11 to 55 nucleons held together by a nuclear force without exchange

N identical fermions move in the three-dimensional continuum at zero total momentum, with H = Σpᵢ²/2m + Σv(rᵢⱼ) over all pairs and v(r) = −51.5 exp(−(r/1.6)²). Units are MeV and fm, with ħ²/m = 41.47. They have four spin–isospin states. Bound the bottom E of the spectrum when these hold 3 + 3 + 3 + 2, 4 + 4 + 4 + 3, 10 + 10 + 10 + 9 or 14 + 14 + 14 + 13 particles.

Bounds are rounded outwards (lower ones down, upper ones up), with each boson energy in the summary rounded up. Gaps come from the printed numbers.

Pairs. At zero total momentum H is the sum over pairs of ap² + v with a = 82.94/N (Hall–Post), so an even pair is above that operator's lowest even level, and an odd pair above its lowest odd one (0 if there is none). Even pairs outnumber odd ones by at most Σ(column − row) over the Young diagram whose columns are the spin populations.
Stars. H is also half the sum, over each choice of a central particle, of the others moving independently around it in ap² + v with a = 41.47/(N − 1) (Lévy-Leblond). They must fill its levels by Pauli's rule. Let Fₙ be the sum of the lowest n states; labels such as 1p count the levels within a partial wave. A spin state with n particles then contributes [(N − n)Fₙ + nFₙ₋₁]/2.
Upper bounds come from determinants of oscillator orbitals, the lowest being exp(−r²/2s), filled in the order x, y, z, xx, xy, xz, yy, …. With Q quanta, their internal kinetic energy is 41.47(Q + (3/2)(N − 1))/2s, and their potential energy is a sum of Talmi integrals Iₖ, the means of v in the densities r²ᵏ exp(−r²/2s). As v is concave in r², any tangent α + λr² lies above it, and that solvable problem bounds E from the same side (envelope theory).

N = 3 + 3 + 3 + 2. At a = 7.54 the even and odd levels are at least −20.41 and −4.63. The diagram gives 5, so at least 25 of the 55 pairs are odd, and E ≥ 30 × (−20.41) + 25 × (−4.63) ≥ −729. At a = 4.147 the lowest states are at or above −27.27 (1s) and −13.56 (1p ×3), so E ≥ 12 F₃ + 9 F₂ + F₁ = 12 × (−54.39) + 9 × (−40.83) + 1 × (−27.27) ≥ −1048. The determinant has Q = 7 and ⟨H⟩ = 456.17/s + (51/2)I₀ + (41/2)I₁ + 9I₂. At s = 0.563, I₀, I₁, … ≈ −29.81, −20.70, −14.38, so ⟨H⟩ ≈ 810.2 − 1313.9 and E ≤ −503. The tangent at r = 1.41 has α ≈ −42.08 and λ ≈ 9.253, so E ≤ 55α + 22√(912.34λ) ≤ −293.

N = 4 + 4 + 4 + 3. At a ≈ 5.529 the even and odd levels are at least −24.11 and −9.26. The diagram gives 0, so on average at least 52.5 of the 105 pairs are odd, and E ≥ 52.5 × (−24.11) + 52.5 × (−9.26) ≥ −1752. At a ≈ 2.962 the lowest states are at or above −30.59 (1s) and −18.33 (1p ×3), so E ≥ 16.5 F₄ + 12 F₃ + 1.5 F₂ = 16.5 × (−85.58) + 12 × (−67.25) + 1.5 × (−48.92) ≥ −2293. The determinant has Q = 11 and ⟨H⟩ = 663.52/s + (165/4)I₀ + 45I₁ + (75/4)I₂. At s = 0.432, I₀, I₁, … ≈ −33.294, −24.893, −18.611, so ⟨H⟩ ≈ 1535.9 − 2842.5 and E ≤ −1306. The tangent at r = 1.29 has α ≈ −44.36 and λ ≈ 10.50, so E ≤ 105α + 32√(1244.1λ) ≤ −1000.

N = 10 + 10 + 10 + 9. At a ≈ 2.127 the even and odd levels are at least −33.49 and −22.65. The diagram gives −114, so on average at least 427.5 of the 741 pairs are odd, and E ≥ 313.5 × (−33.49) + 427.5 × (−22.65) ≥ −20182. At a ≈ 1.091 the lowest states are at or above −38.26 (1s), −30.01 (1p ×3), −22.93 (2s) and −22.27 (1d ×5), so E ≥ 43.5 F₁₀ + 30 F₉ + 4.5 F₈ = 43.5 × (−262.57) + 30 × (−240.30) + 4.5 × (−218.03) ≥ −19612. The determinant has Q = 58 and ⟨H⟩ = 2384.525/s + (11163/64)I₀ + (2413/8)I₁ + (1447/32)I₂ + 140I₃ + (5103/64)I₄. At s = 0.237, I₀, I₁, … ≈ −39.9157, −33.6797, −28.4179, −23.9782, −20.2321, so ⟨H⟩ ≈ 10061.3 − 23376.0 and E ≤ −13314. The tangent at r = 1.12 has α ≈ −47.010 and λ ≈ 12.324, so E ≤ 741α + 115√(3234.66λ) ≤ −11873.

N = 14 + 14 + 14 + 13. At a = 1.508 the even and odd levels are at least −36.11 and −26.66. The diagram gives −270, so on average at least 877.5 of the 1485 pairs are odd, and E ≥ 607.5 × (−36.11) + 877.5 × (−26.66) ≥ −45331. At a ≈ 0.7680 the lowest states are at or above −40.29 (1s), −33.21 (1p ×3), −26.93 (2s), −26.47 (1d ×5), −20.88 (2p ×3) and −20.09 (1f ×7), so E ≥ 61.5 F₁₄ + 42 F₁₃ + 6.5 F₁₂ = 61.5 × (−381.93) + 42 × (−361.84) + 6.5 × (−340.96) ≥ −40903. The determinant has Q = 105 and ⟨H⟩ = 3856.71/s + ⟨V⟩. At s = 0.196, ⟨H⟩ ≈ 19677 − 48126 and E ≤ −28449. The tangent at r = 1.09 has α ≈ −47.405 and λ ≈ 12.648, so E ≤ 1485α + 186√(4561.7λ) ≤ −25719.

Summary. The first bound puts every pair in the even level. The gap is between the best lower bound and the upper one, relative to the size of the lower bound.
N | no Pauli rule | parity | stars | upper bound | gap
3 + 3 + 3 + 2 | −1123 | −729 | −1048 | −503 | 31% (parity)
4 + 4 + 4 + 3 | −2532 | −1752 | −2293 | −1306 | 25% (parity)
10 + 10 + 10 + 9 | −24817 | −20182 | −19612 | −13314 | 32% (stars)
14 + 14 + 14 + 13 | −53624 | −45331 | −40903 | −28449 | 30% (stars)
Subtracting the energy of a Gaussian state of as many bosons proves that antisymmetry costs at least −729 + 1111 = 382 for N = 11, −1752 + 2519 = 767 for N = 15, −19612 + 24788 = 5176 for N = 39 and −40903 + 53595 = 12692 for N = 55.